8 + 6 unequal charges on the sphere S² with the long-range repulsion −r

14 classical particles lie on the unit sphere in ℝ³: 8 of kind A with charge q = 1 and 6 of kind B with charge q = 4. A pair at chord distance r has the energy qq′ times −r. Enclose the lowest total energy E₀.

Bounds are rounded outwards (lower ones down, upper ones up). Unless stated otherwise, gaps come from the printed bounds, and shares of the gap are rounded so that they add up.

With t = x·y = 1 − r²/2, two unit charges have f(t) = −(2 − 2t)^(1/2). The zonal polynomials of S² are P₁ = t, P₂ = (3t² − 1)/2, P₃ = (5t³ − 3t)/2, P₄ = (35t⁴ − 30t² + 3)/8, … By the addition theorem, Σ_ij z_i z_j P_k(t_ij) ≥ 0 for any weights z.

First take z = q. Then any h = Σ c_k P_k ≤ f with c₁, c₂, … ≥ 0 gives E₀ ≥ [1024c₀ − 104h(1)]/2, as Σq = 32 and Σq² = 104. That is the Delsarte–Yudin problem for M = 128/13 ≈ 9.846 equal particles. If their low multipoles vanished, a particle's partners would have Σ t^j = M⟨t^j⟩ − 1, with the uniform average ⟨t^j⟩, that is −1, 2.2821, −1, 0.9692, −1, … The best h of degree m touches f at the nodes t of their Gauss or Radau rule, with weights w, and proves 52 Σ w f. The table uses the unrounded t and w.
m | t (w) | f(t) | lower bound
1 | −0.113 (8.85) | −1.492 | −686.4
2 | −1 (2.1), 0.163 (6.74) | −2.000, −1.294 | −672.25
3 | −0.670 (3.91), 0.328 (4.94) | −1.827, −1.160 | −669.17
4 | −1 (0.5), −0.573 (3.7), 0.349 (4.65) | −2.000, −1.774, −1.141 | −668.99

A single h touches f at the same t for all pairs, whatever their charges. Instead give pairs of the kinds a and b their own h_ab = c_ab + Σ G_k[a, b] P_k ≤ f. If the matrices G_k are positive semidefinite, each multipole term T_k = ½ Σ_ij q_i q_j G_k[a_i, a_j] P_k(t_ij) is nonnegative, and E is a constant plus Σ_pairs qq′(f − h_ab) + Σ T_k. A certificate of degree 4, checked in interval arithmetic, is
h_AA = −1.34251 + 0.7883 P₁ + 0.1726 P₂ + 0.071 P₃ + 0.0292 P₄
h_AB = −1.34551 + 0.768 P₁ + 0.1465 P₂ + 0.0415 P₃ + 0.0085 P₄
h_BB = −1.35334 + 0.7483 P₁ + 0.1244 P₂ + 0.0255 P₃ + 0.0025 P₄
The G_k pass an exact positivity test, with determinants 6.1×10⁻⁵, 9.2×10⁻⁶, 8.8×10⁻⁵, 7.5×10⁻⁷. The constant is qq′c_ab for each pair, less ½q² Σ_k G_k[a, a] for each particle:
E₀ ≥ 28 × (−1.34251) + 192 × (−1.34551) + 240 × (−1.35334) − 4 × 1.0611 − 48 × 0.9007 = −668.2078.

Semidefinite programs give the best certificates. The middle columns are the dual optimum's nearest shell with at least 0.05 partners, as t (partners), and are uncertified.
degree | A around A | A around B | B around B | lower bound | seconds
1 | 0.047 (7) | −0.058 (8) | −0.175 (5) | −686.0 | 0.07
2 | 0.398 (6.34) | 0.24 (5.66) | 0.06 (4.01) | −671.82 | 0.1
4 | 0.757 (3.57) | 0.432 (3.77) | 0.168 (3.28) | −668.178 | 0.2
5 | 0.777 (3.36) | 0.453 (3.39) | 0.165 (3.4) | −668.084 | 0.2
6 | 0.796 (3.01) | 0.476 (3.08) | 0.178 (3.28) | −667.9782 | 0.2
10 | 0.814 (3.01) | 0.485 (2.46) | 0.192 (3.35) | −667.9345 | 0.4
18 | 0.815 (2.98) | 0.485 (2.49) | 0.192 (3.34) | −667.9343 | 0.6

The best of 800 numerical descents (point group C2) has its nearest pairs in these ranges (up to four in a row).
pairs | t (partners) | energy of all such pairs
A around A | 0.85 to 0.82 (1.75), 0.75 (0.5), 0.53 (0.5), 0.41 (0.5) | −32.68634
A around B | 0.53 to 0.47 (2.67), 0.38 (0.33), 0.13 (0.33), −0.02 to −0.07 (1) | −276.53708
B around B | 0.21 to 0.18 (3), −0.42 (0.67), −0.58 (0.33), −0.87 to −0.89 (1) | −358.66446
So −667.9343 ≤ E₀ ≤ −667.8878. Relative to the correlation energy (the 54.55 saved over random positions), the gap is 2.0% with a single h of degree 4, and with matrices 33% at degree 1, 7.2% at 2, 0.53% at 4, 0.36% at 5, 0.17% at 6, 0.086% at 10 and 0.085% at 18.

From unrounded values, the last gap comes from f − h on AA pairs (29%), f − h on BB pairs (24%), f − h on AB pairs (12%), T₇ (9%) and other terms, each no larger (26% in all). In the degree-18 certificate, the top eigenvectors of G₁, G₂, …, times the charges, weight a B 3.88, 3.29, 2.26, 0.88, −0.33 times as much as an A, against the charge ratio 4.